Dicke model of 4 qubits with a direct dipole coupling

N = 4 qubits with Pauli matrices X, Y, Z couple to an untruncated mode through q = a + a† and y = ΣXᵢ/√N. In units of a's quantum,
H = a†a + 0.5ΣZᵢ + 0.2qy + 0.5y².
Enclose the ground energy E over all spin sectors, and ⟨q²⟩.

Bounds and percentage ranges are rounded outwards (lower ends down, upper ends up). Gaps and percentage errors come from the printed numbers.

With |A|² = A†A, a†a = |a − a†|²/4 + q²/4 − 1/2, so the commuting coordinates x = (q, y) have the potential xᵀKx/4, with K = [1, 0.4; 0.4, 2]. The qubits' splitting is Δ = 1. If their total spin were an oscillator (Holstein–Primakoff), the squared frequencies would be the eigenvalues of diag(1, 1)(K + diag(0, 1)), so z² − 4z + 2.84 = 0 and z ≈ 0.923, 3.08. The unrounded roots estimate E as (Σ√z − 2)/2 − 2 ≈ −1.6426. A product state with ⟨X⟩ = 0, and each mode in its best Gaussian state, gives E ≤ −1.5000. Ritz's method on 405 permutation-symmetric states about it gives E ≤ −1.6327, a gain of C ≈ 0.133.

From below, subtract |A|²/4 for one operator A on each mode and each qubit, as if the ground state were a Gaussian in x.
For a: A = (a − a†) + 0.98q + 0.15y. Its commutator leaves (0.98 − 1)/2 = −0.01.
For a qubit: A = −icY + 0.83(X − y/√4) + (0.14q + 1.62y)/√4. Its own X has the weight 0.83 + (1.62 − 0.83)/4 = 1.0275, so c = 1/1.0275 ≈ 0.97324 makes the commutator supply 0.5Z. In the sum over the group, Σ(X − y/√N)² = N − y² and its cross terms cancel, so the group costs 4(c² + 0.83²)/4 ≤ 1.6361.
Let W's rows be the linear forms in x that end each A. What is left of K is
K + diag(0, 0.83²) − WᵀW = [0.02, 0.0262; 0.0262, 0.042].
That is positive semidefinite, with the nonzero pivots 0.020, 0.0077, so E ≥ −0.01 − 1.6361 = −1.6461.

With more digits, and with parts of W left out:
restriction | lower bound | gap/C | time
no x in the mode's A (adiabatic) | −2.127 | 3.7 | 9 ms
W diagonal | −1.790 | 1.2 | 9 ms
no q in the qubits' A | −1.650 | 0.13 | 9 ms
no y in the mode's A | −1.6419 | 0.069 | 8 ms
no restriction | −1.6359 | 0.024 | 9 ms
The oscillator estimate is too low by 5.0% to 7.5% of C.

Re-optimized squares give H + 0.05q² ≥ −1.5871 and H − 0.05q² ≥ −1.6903. Subtracting E ≤ −1.6327 and dividing shows 0.912 ≤ ⟨q²⟩ ≤ 1.152 in the ground state, where a's vacuum has 1.

With one thing changed, and C taken afresh in each row:
change | product state's energy (⟨X⟩ = 0) | oscillator estimate | E | gap/C
mode–qubit couplings × 0.25 | −1.5000 | −1.6345 | [−1.6273, −1.6242] | 0.025
× 0.5 | −1.5000 | −1.6361 | [−1.6290, −1.6259] | 0.025
× 0.75 | −1.5000 | −1.6388 | [−1.6318, −1.6287] | 0.024
× 1.5 | −1.5000 | −1.6537 | [−1.6480, −1.6446] | 0.024
× 2 | −1.5000 | −1.6703 | [−1.6659, −1.6624] | 0.022
each N × 4 | −7.50000 | −7.64257 | [−7.64102, −7.64024] | 0.0056
each N × 20 | −39.50000 | −39.64257 | [−39.64227, −39.64211] | 0.0011